Two unequal rooms joined by two doors

The hard box 0 < x < 14, 0 < y < 8 has a thin hard wall at x = 8, open for 0 < y < 4 and 5 < y < 6. Bound the lowest levels of the continuum −∇².

Bounds, including those on the lowest level's shift, are rounded outwards (lower ones down, upper ones up). Gaps, percentages and the shift come from the printed numbers.

Without the wall, the first levels are 65π²/3136 = 0.2046 and 113π²/3136 = 0.3556. With the doors shut, the first is π²/32 = 0.308425. At energy E, the mode sin qy with q = mπ/8 has κ = √(q² − E), and with unit value at the wall and zero at both ends, its slope drops there by D = κ(coth 8κ + coth 6κ).

Weinstein's method lowers the levels by relaxing ψ = 0 on the wall to the single condition ∫gψ dy = 0. Take g = 12 on (4, 4.25), 5 on (4.25, 4.75), 7 on (4.75, 5), 6 on (6, 6.25) and 1 on (6.25, 8), so that G = ∫g sin qy dy = [12 cos(4q) − 7 cos(17q/4) + 2 cos(19q/4) − 7 cos(5q) + 6 cos(6q) − 5 cos(25q/4) − cos(8q)]/q. At E = 0.283:

m | κ | D | G | G²/D ≤
1 | 0.35887i | −1.5299 | 8.6752 | −49.19
2 | 0.5778 | 1.157 | −4.868 | 20.49
3 | 1.051 | 2.102 | −3.453 | 5.68
4 | 1.478 | 2.956 | 2.494 | 2.11
5 | 1.890 | 3.780 | 4.194 | 4.66
6 | 2.2954 | 4.591 | −3.803 | 3.16
7 | 2.697 | 5.394 | −2.950 | 1.62
8 | 3.096 | 6.192 | 4.488 | 3.26
9 | 3.494 | 6.988 | 0.997 | 0.15
10 | 3.891 | 7.782 | −4.140 | 2.21

The later terms add at most 4.27, for a total of at most −1.58. A negative total means that the constraint removes the one level below E, so λ₁ ≥ 0.283. From above, let ψ solve −∇²ψ = Eψ in each room. Across the doors it is piecewise linear, with 0 at the ends and 6 at 2, 5 at 3.5 and 2 at 5.5. Its transform is F = [11/3 sin(2q) + 28/3 sin(7q/2) − 10 sin(4q) − 4 sin(5q) + 8 sin(11q/2) − 4 sin(6q)]/q². At E = 0.288:

m | κ | D | F | F²D ≤
1 | 0.36577i | −1.9347 | 12.1555 | −285.8
2 | 0.5735 | 1.148 | 10.822 | 134.5
3 | 1.049 | 2.098 | 3.671 | 28.3
4 | 1.4763 | 2.953 | −2.003 | 11.9
5 | 1.8887 | 3.777 | −2.826 | 30.2
6 | 2.2943 | 4.589 | 1.233 | 7.0
7 | 2.696 | 5.392 | 1.213 | 8.0
8 | 3.0954 | 6.191 | −1.756 | 19.1
9 | 3.4933 | 6.987 | −0.314 | 0.7
10 | 3.890 | 7.780 | 1.071 | 9.0

The later terms add at most 29.7, for a total of at most −7.4. This has the sign of ∫|∇ψ|² − Eψ², so λ₁ ≤ 0.288. With several functions of each kind the sums become matrices, whose negative eigenvalues count the levels. The first row below starts afresh, with a constant g on each piece of wall and a single hat function in each door, and later rows subdivide these, most finely near the wall's tips.

functions g, ψ | λ₁ | λ₂ | λ₃ | λ₄ | λ₁'s gap/shift | time
2, 2 | 0.281 to 0.294 | 0.386 to 0.399 | 0.649 to 0.675 | 0.756 to 0.767 | 55% | 0.1 s
8, 6 | 0.2840 to 0.2866 | 0.3883 to 0.3910 | 0.6546 to 0.6605 | 0.7624 to 0.7647 | 11% | 0.2 s
15, 14 | 0.28471 to 0.28529 | 0.3890 to 0.3897 | 0.6556 to 0.6569 | 0.7631 to 0.7637 | 2.5% | 0.3 s
32, 31 | 0.284937 to 0.284995 | 0.3892 to 0.3894 | 0.6559 to 0.6562 | 0.7633 to 0.7635 | 0.25% | 0.5 s

The shift of λ₁ from the shut room is 0.02343 to 0.02349, and the table divides by the first. That is 23% of what removing the wall would give, with 63% of it open.